16 + 2 unequal charges on the sphere S² with the long-range repulsion −r

18 classical particles lie on the unit sphere in ℝ³: 16 of kind A with charge q = 1 and 2 of kind B with charge q = 4. A pair at chord distance r has the energy qq′ times −r. Enclose the lowest total energy E₀.

Bounds are rounded outwards (lower ones down, upper ones up). Unless stated otherwise, gaps come from the printed bounds, and shares of the gap are rounded so that they add up.

With t = x·y = 1 − r²/2, two unit charges have f(t) = −(2 − 2t)^(1/2). The zonal polynomials of S² are P₁ = t, P₂ = (3t² − 1)/2, P₃ = (5t³ − 3t)/2, P₄ = (35t⁴ − 30t² + 3)/8, … By the addition theorem, Σ_ij z_i z_j P_k(t_ij) ≥ 0 for any weights z.

First take z = q. Then any h = Σ c_k P_k ≤ f with c₁, c₂, … ≥ 0 gives E₀ ≥ [576c₀ − 48h(1)]/2, as Σq = 24 and Σq² = 48. That is the Delsarte–Yudin problem for M = 12 equal particles. If their low multipoles vanished, a particle's partners would have Σ t^j = M⟨t^j⟩ − 1, with the uniform average ⟨t^j⟩, that is −1, 3, −1, 1.4, −1, … The best h of degree m touches f at the nodes t of their Gauss or Radau rule, with weights w, and proves 24 Σ w f. The table uses the unrounded t and w.
m | t (w) | f(t) | lower bound
1 | −1/11 (11) | −1.477 | −390.0
2 | −1 (2.67), 1/5 (8.33) | −2.000, −1.265 | −380.99
3 | −0.640 (5.14), 0.390 (5.86) | −1.811, −1.104 | −378.67
4 | −1 (1), −0.447 (5), 0.447 (5) | −2.000, −1.701, −1.051 | −378.34

A single h touches f at the same t for all pairs, whatever their charges. Instead give pairs of the kinds a and b their own h_ab = c_ab + Σ G_k[a, b] P_k ≤ f. If the matrices G_k are positive semidefinite, each multipole term T_k = ½ Σ_ij q_i q_j G_k[a_i, a_j] P_k(t_ij) is nonnegative, and E is a constant plus Σ_pairs qq′(f − h_ab) + Σ T_k. A certificate of degree 4, checked in interval arithmetic, is
h_AA = −1.34206 + 0.7812 P₁ + 0.1625 P₂ + 0.0574 P₃ + 0.0181 P₄
h_AB = −1.35346 + 0.7483 P₁ + 0.1239 P₂ + 0.0249 P₃ + 0.0014 P₄
h_BB = −1.36742 + 0.7168 P₁ + 0.0945 P₂ + 0.0109 P₃ + 0.0002 P₄
The G_k pass an exact positivity test, with determinants 1.1×10⁻⁵, 5.0×10⁻⁶, 5.7×10⁻⁶, 1.7×10⁻⁶. The constant is qq′c_ab for each pair, less ½q² Σ_k G_k[a, a] for each particle:
E₀ ≥ 120 × (−1.34206) + 128 × (−1.35346) + 16 × (−1.36742) − 8 × 1.0192 − 16 × 0.8224 = −377.4808.

Semidefinite programs give the best certificates. The middle columns are the dual optimum's nearest shell with at least 0.05 partners, as t (partners), and are uncertified.
degree | A around A | A around B | B around B | lower bound | seconds
1 | 0.009 (15) | −0.153 (16) | −0.341 (1) | −389.6 | 0.08
2 | 0.338 (11.56) | 0.089 (11.88) | −0.199 (1) | −380.47 | 0.1
4 | 0.643 (6.49) | 0.205 (9.05) | −0.129 (1) | −377.462 | 0.2
5 | 0.694 (5.29) | 0.27 (7.42) | −0.082 (1) | −377.182 | 0.2
7 | 0.732 (4.32) | 0.295 (6.46) | −0.032 (1) | −377.0698 | 0.4
12 | 0.732 (4.32) | 0.301 (6.26) | −0.028 (1) | −377.0666 | 0.6
20 | 0.732 (4.3) | 0.301 (6.26) | −0.029 (1) | −377.0664 | 0.9

The best of 800 numerical descents (point group Cs) has its nearest pairs in these ranges (up to four in a row).
pairs | t (partners) | energy of all such pairs
A around A | 0.8 to 0.63 (4.25), 0.5 (0.25), 0.34 to 0.16 (3), 0.1 to 0.05 (1.25) | −157.68894
A around B | 0.37 to 0.27 (6), −0.11 (1), −0.28 to −0.37 (3), −0.43 (1) | −195.88476
B around B | −0.08 (1) | −23.46876
So −377.0664 ≤ E₀ ≤ −377.0424. Relative to the correlation energy (the 25.04 saved over random positions), the gap is 5.2% with a single h of degree 4, and with matrices 50% at degree 1, 14% at 2, 1.7% at 4, 0.56% at 5, 0.11% at 7, 0.097% at 12 and 0.096% at 20.

From unrounded values, the last gap comes from f − h on AA pairs (23%), T₇ (19%), f − h on AB pairs (15%), T₈ (10%) and other terms, each no larger (33% in all). In the degree-20 certificate, the top eigenvectors of G₁, G₂, …, times the charges, weight a B 3.8, 2.85, 1.33, −0.26, −1.31 times as much as an A, against the charge ratio 4.